Delsarte–Yudin bounds for 15 particles on a circle with the dome-shaped repulsion max(0, 1 − (r/0.8)²)²

N = 15 classical particles lie on the unit circle in ℝ², and r is the chord between two. The energy E sums max(0, 1 − (r/0.8)²)² over all 105 pairs, and E₀ is its minimum. Particles may coincide.

Bounds are rounded outwards (lower ones down, upper ones up). Gaps and the slack on the trial come from the printed bounds, and shares of the slack are rounded so that they add up.

Write max(0, 1 − (r/0.8)²)² as f(t), with t = x·y = 1 − r²/2. For a pair at the angle θ put P_k(t) = cos kθ. By the addition theorem, each structure factor S_k = 1 + (2/15) Σ_pairs P_k(t) is a sum of squares. For h = Σ c_k P_k,
E = 112.5 c₀ − 7.5 h(1) + Σ_pairs (f − h) + 7.5 Σ_(k≥1) c_k S_k,
so E₀ ≥ 112.5 c₀ − 7.5 h(1) if h ≤ f and c₁, c₂, … ≥ 0. Numerically f = 0.137 + 0.262 P₁ + 0.227 P₂ + 0.176 P₃ + 0.119 P₄ + 0.0677 P₅ + 0.0277 P₆ + 0.00255 P₇ − 0.00866 P₈ − 0.00972 P₉ − 0.00559 P₁₀ + … The negative P₈ term rules out h = f.

Linear programs find h, and interval arithmetic proves h ≤ f. The dual optimum (uncertified) gives a particle w partners at each contact point t, and its first negative S_k shows the least degree worth trying next. Up to degree 3 nothing beats h = 0 noticeably.
degree | t (w) with w ≥ 0.01 | f(t) | lower bound | next S_k ≤ −0.002 (k ≤ 30) | seconds
4 | −1 (2.9), −0.336 (5.8), 0.745 (5.2) | 0, 0, 0.041 | 1.60 | S₅ = −12 | 0.03
5 | −0.871 (4.9), −0.036 (4.8), 0.806 (4.3) | 0, 0, 0.155 | 4.99 | S₆ = −12 | 0.03
7 | −0.956 (2.9), −0.588 (3.3), 0.082 (3.5), 0.732 (3.6), 1 (0.79) | 0, 0, 0, 0.026, 1 | 6.651 | S₁₀ = −5.4 | 0.03
10 | −1 (1.3), −0.881 (2.1), −0.551 (2.9), 0.087 (3.4), 0.732 (3.6), 1 (0.79) | 0, 0, 0, 0, 0.026, 1 | 6.659 | S₁₁ = −4.6 | 0.03
14 | −1 (1.2), …, 0.051 (3.2), 0.338 (0.35), 0.731 (3.5), 1 (0.8) | 0, …, 0, 0, 0.025, 1 | 6.704 | S₁₅ = −3.7 | 0.04
30 | −0.983 (1.9), …, 0.092 (3.1), 0.446 (0.24), 0.739 (3.4), 1 (0.78) | 0, …, 0, 0, 0.034, 1 | 6.726 | – | 0.1

The best of 300 descents puts the particles on 8 sites, to within r = 0.02: 7 sites holding 2 and 1 site holding 1. Pairs of sites lie at t = −1 (×1), −0.999 (×3), −0.724 (×4), −0.701 (×2), −0.678 (×2), −0.016 (×5), 0.016 (×2), 0.049 (×1), 0.701 (×6), 0.724 (×2). Its S_k start 0.047, 0.050, 0.056, 0.065, 0.083, 0.12, 0.30, 15, 0.0079, 0.0063. Its verified energy gives 6.726 ≤ E₀ ≤ 7.183. Relative to the upper bound, the gap is 78% at degree 4, 31% at 5, 7.4% at 7, 7.3% at 10, 6.7% at 14 and 6.4% at 30.

A short certificate is exactly
h = 0.12565 + 0.2452 P₁ + 0.2216 P₂ + 0.1788 P₃ + 0.1238 P₄ + 0.0697 P₅ + 0.0286 P₆ + 0.0064 P₇,
with h ≤ f proved on 16 subintervals. It has h(1) = 0.99975 against f(1) = 1, so E₀ ≥ 6.637. Its slack on the trial is 0.546. From unrounded values, the S_k supply 71.6% of that, including S₁ (16.0%), S₂ (15.3%), S₃ (13.7%), S₄ (11.1%), S₅ (7.9%), S₆ (4.9%) and S₇ (2.7%). The table shares out the rest, assigning the trial's pairs to the nearest local minimum of f − h.
t | P₁, P₂, P₃, P₄, P₅, P₆, P₇ | f | h | pairs | share of slack
−0.955 | −0.955, 0.824, −0.619, 0.358, −0.065, −0.234, 0.512 | 0 | −0.00019 | 14 | 1.1%
−0.59 | −0.59, −0.304, 0.948, −0.815, 0.014, 0.799, −0.957 | 0 | −0.00001 | 28 | 1.8%
0.082 | 0.082, −0.987, −0.244, 0.947, 0.399, −0.881, −0.544 | 0 | −0.00014 | 28 | 4.1%
0.732 | 0.732, 0.072, −0.627, −0.99, −0.822, −0.213, 0.509 | 0.02641 | 0.02623 | 28 | 21.1%
1 | 1, 1, 1, 1, 1, 1, 1 | 1.00000 | 0.99975 | 7 | 0.3%

The same h gives E₀ ≥ 0.062825N² − 0.499875N for every N.
N | lower | trial's sites × occupancy | upper
13 | 4.119 | 4×2 + 5×1 | 4.971
14 | 5.315 | 5×2 + 4×1 | 6.095
15 | 6.637 | 7×2 + 1×1 | 7.183
16 | 8.085 | 8×2 | 8.230
17 | 9.658 | 8×2 + 1×1 | 10.074

Must particles come close? If all pairs have r ≥ r₀, h ≤ f is only needed there, and degree 30 gives E ≥ 6.790 for r₀ = 0.05, E ≥ 6.958 for r₀ = 0.1 and E ≥ 7.321 for r₀ = 0.2. The last exceeds the upper bound, so every ground state has a pair with r < 0.2.